Counting the bound states of the Woods–Saxon well of radius 6

In the continuum in three dimensions, H = −∇² + V(r) (ħ = 1, mass ½), with V(r) = −2/(1 + e^(r − 6)). For E = 0, −0.6 and −1.2, limit the number N(ℓ) of levels below E with angular momentum ℓ, and the total Σ(2ℓ + 1)N(ℓ).

Limits and their constants are rounded outwards to the digits shown (lower ones down, upper ones up), before being turned into whole counts. The tables' limits and the percentages come from the printed numbers.

In t = ln r, N(ℓ) counts the levels of −d²/dt² − q below −λ², where λ = ℓ + ½ and q = r²(E − V). At E = 0, q = 2r²/(1 + e^(r − 6)), which peaks at r ≈ 5.5. As q ≤ 37.68 ≤ 6.5², only ℓ ≤ 5 can count (Hardy). Each nodal interval needs its own share of ∫q₊^p dt, where q₊ = max(q, 0) (Bargmann for p = 1, otherwise Glaser–Martin–Grosse–Thirring):
∫q₊ dt ≈ 39.285, times 1/2, gives N ≤ 19.65/λ
∫q₊² dt ≈ 951.08, times 3/16, gives N ≤ 178.4/λ³
∫q₊⁴ dt ≈ 901610, times 945/8192, gives N ≤ 104100/λ⁷
∫√q₊ dt ≈ 10.448, times 2/π, gives N ≤ 6.66, as V is monotonic (Calogero–Cohn)
Solvable wells in t, with y ∝ r^b, give both limits. Morse's c + A(2y − y²) has ⌈(√A − √(λ² − c))/|b| − ½⌉ levels. Pöschl and Teller's c + Ay/(1 + y)² has ⌈(√(A + b²/4) − 2√(λ² − c))/b − ½⌉ levels. A negative count means none. Interval arithmetic proves:
(a) Aimed at ℓ = 4, y = (r/5.5)^(3/2) allows q ≥ −21.5 + 58(2y − y²), so N ≥ ⌈4.577 − 2√(λ² + 21.5)/3⌉.
(b) Aimed at ℓ = 0, y = (r/5.7)² allows q ≥ −0.1 + 34(2y − y²), so N ≥ ⌈2.415 − √(λ² + 0.1)/2⌉.
(c) Aimed at ℓ = 4, y = (r/5.2)⁶ allows q ≤ 14.27 + 108y/(1 + y)², so N ≤ ⌈1.303 − √(λ² − 14.27)/3⌉ for λ² > 14.27.
(d) Aimed at ℓ = 0, y = (r/4.3)³ allows q ≤ 0.23 + 184y/(1 + y)², so N ≤ ⌈4.050 − 2√(λ² − 0.23)/3⌉.
The table has the three integral limits that depend on λ, which are to be rounded down, and the lettered ones, which are to be rounded up. Then come the range that all the limits prove, Calogero and Cohn's included, and the true N from a validated node count.
ℓ | p=1 | p=2 | p=4 | (a) | (b) | (c) | (d) | proved | N
0 | 39.3 | 1430 | 13400000 | 1.46 | 2.11 | none | 3.96 | 3–4 | 3
1 | 13.1 | 52.9 | 6100 | 1.32 | 1.64 | none | 3.11 | 2–4 | 3
2 | 7.86 | 11.5 | 171 | 1.06 | 1.15 | none | 2.42 | 2–3 | 2
3 | 5.62 | 4.17 | 16.2 | 0.70 | 0.65 | none | 1.74 | 1–2 | 1
4 | 4.37 | 1.96 | 2.79 | 0.26 | 0.15 | 0.49 | 1.07 | 1 | 1
5 | 3.58 | 1.08 | 0.69 | −0.22 | −0.34 | −0.02 | 0.40 | 0 | 0
The total, 38, is bracketed by 3 + 6 + 10 + 7 + 9 = 35 and 4 + 12 + 15 + 14 + 9 = 54. For ℓ ≤ 5, Bargmann alone allows 217, and all the integrals 91. Numerically, as λ rises from ½, N drops at λ ≈ 1.507, 3.269 and 5.189. These have Σλ ≈ 9.965 and Σλ³ ≈ 178.07, which are 51% and 99.8% of their Lieb–Thirring limits, 19.65 and 178.4.

At E = −0.6, q = 2r²/(1 + e^(r − 6)) − 0.6r², which peaks at r ≈ 4.9 and vanishes at 6.85. As q ≤ 21.63 ≤ 5.5², only ℓ ≤ 4 can count. The integrals are about 19.555, 275.72, 87068 and 6.7842, so N ≤ 9.778/λ, 51.70/λ³, 10050/λ⁷ and 4.32.
(a) Aimed at ℓ = 0, y = (r/4.7)² allows q ≥ −0.03 + 16(2y − y²), so N ≥ ⌈1.500 − √(λ² + 0.03)/2⌉.
(b) Aimed at ℓ = 3, y = (r/4.6)⁶ allows q ≤ 7.51 + 64y/(1 + y)², so N ≤ ⌈0.925 − √(λ² − 7.51)/3⌉ for λ² > 7.51.
(c) Aimed at ℓ = 0, y = (r/4.1)³ allows q ≤ 0.21 + 96y/(1 + y)², so N ≤ ⌈2.805 − 2√(λ² − 0.21)/3⌉.
ℓ | p=1 | p=2 | p=4 | (a) | (b) | (c) | proved | N
0 | 19.6 | 414 | 1290000 | 1.23 | none | 2.68 | 2–3 | 2
1 | 6.52 | 15.4 | 589 | 0.74 | none | 1.86 | 1–2 | 1
2 | 3.92 | 3.31 | 16.5 | 0.24 | none | 1.17 | 1–2 | 1
3 | 2.80 | 1.21 | 1.57 | −0.26 | 0.20 | 0.50 | 0–1 | 1
4 | 2.18 | 0.57 | 0.27 | −0.76 | −0.26 | −0.17 | 0 | 0
The total, 17, is bracketed by 2 + 3 + 5 = 10 and 3 + 6 + 10 + 7 = 26.

At E = −1.2, q = 2r²/(1 + e^(r − 6)) − 1.2r², which peaks at r ≈ 4.2 and vanishes at 5.59. As q ≤ 9.11 ≤ 3.5², only ℓ ≤ 2 can count. The integrals are about 7.9584, 46.987, 2623.9 and 4.2896, so N ≤ 3.980/λ, 8.811/λ³, 302.7/λ⁷ and 2.74.
(a) Aimed at ℓ = 0, y = (r/4.2)^(5/2) allows q ≥ 9(2y − y²), so N ≥ ⌈0.700 − 2λ/5⌉.
(b) Aimed at ℓ = 2, y = (r/4.1)⁴ allows q ≤ 1.55 + 30.4y/(1 + y)², so N ≤ ⌈0.967 − √(λ² − 1.55)/2⌉ for λ² > 1.55.
(c) Aimed at ℓ = 0, y = (r/3.7)³ allows q ≤ 0.14 + 38y/(1 + y)², so N ≤ ⌈1.615 − 2√(λ² − 0.14)/3⌉.
ℓ | p=1 | p=2 | p=4 | (a) | (b) | (c) | proved | N
0 | 7.96 | 70.5 | 38800 | 0.50 | none | 1.40 | 1–2 | 1
1 | 2.66 | 2.62 | 17.8 | 0.10 | 0.55 | 0.65 | 1 | 1
2 | 1.60 | 0.57 | 0.50 | −0.30 | −0.11 | −0.03 | 0 | 0
The total, 4, is bracketed by 1 + 3 = 4 and 2 + 3 = 5.